The saturation field of the spin-(½, ½, 1) Heisenberg chain of edge-sharing pentagons

Each cell n ∈ ℤ has spins aₙ, bₙ and cₙ of lengths ½, ½ and 1 (ħ = 1), and

H = H₀ − h Sᶻ_total, with H₀ = Σₙ [aₙ·bₙ₊₁ − 0.75 (bₙ·cₙ + cₙ·aₙ₊₁) + aₙ·bₙ].

Bracket h_sat, the least h at which the polarized state is a ground state.

Bounds are rounded outwards (lower ones down, upper ones up), but values after ≈ are rounded to the nearest.

The polarized state has ⟨H₀⟩ = 2 × 1/4 − 2 × 0.75 × 1/2 = −0.25 per cell. A magnon (one spin lowered by a step) of momentum k costs an eigenvalue of h + T, where the Hermitian matrix T has

T_aa = −0.25, T_bb = −0.25, T_cc = 0.75, T_ab = 0.5 (1 + e^(ik)), T_ac = −0.375√2 e^(−ik), T_bc = −0.375√2.

With u = cos k, det(h + T) = h³ + 0.25h² − 0.5uh − 1.375h + 0.5625u² − (3/32)u − 15/32. This is h(h + 1.5)(h − 1.25) at k = 0 and (h − 0.25)(h² + 0.5h − 0.75) at k = π. Over all k, the largest root in h occurs at k ≈ 0.276π. Below it a magnon lowers the energy, so h_sat ≥ h₁ ≈ 1.269848.

For each spin let ν = s − Sᶻ and β = S⁺/√(2s). Then, summing the quadratic form over sites, H = const + β†(h + T)β + V, with

V = Σₙ [ν(aₙ)ν(bₙ₊₁) − 0.75 [ν(bₙ)ν(cₙ) + ν(cₙ)ν(aₙ₊₁)] + ν(aₙ)ν(bₙ) + (h + 0.75) ν(cₙ)(ν(cₙ) − 1)/2].

Magnons attract through ν(bₙ)ν(cₙ) and ν(cₙ)ν(aₙ₊₁), so h₁ might not suffice.

From above, H is the sum of the translates of

K = a₁·b₂ − (3/4) (b₁·c₁ + c₁·a₂) + (1/2) (a₁·b₁ + a₂·b₂) − h[(1/2) (aᶻ₁ + aᶻ₂ + bᶻ₁ + bᶻ₂) + cᶻ₁],

whose polarized state lies below all its states with 1, 2, 3 and 4 magnons beyond h ≈ 2.57003, 1.066, 0.655 and 0.471 respectively (no larger number needs more than the highest of these), so h_sat ≤ 2.571. Adding to K the best terms that cancel between translates gives 1.26985.

So 1.26984 ≤ h_sat ≤ 1.26985, which is within 0.00001 of h₁. The upper bound comes from K with the best terms added, by a separate certificate that is not printed.

With coupling g on aₙ·bₙ₊₁ + aₙ·bₙ, the cluster c₁…c₃ confirms each h₁ as h_sat to 0.00001:

g | h₁ | reached at
0.25 | 0.2242 | k ≈ 0.545π
0.5 | 0.5089 | k ≈ 0.491π
1.5 | 2.25 | k = 0
2 | 3.25 | k = 0
3 | 5.25 | k = 0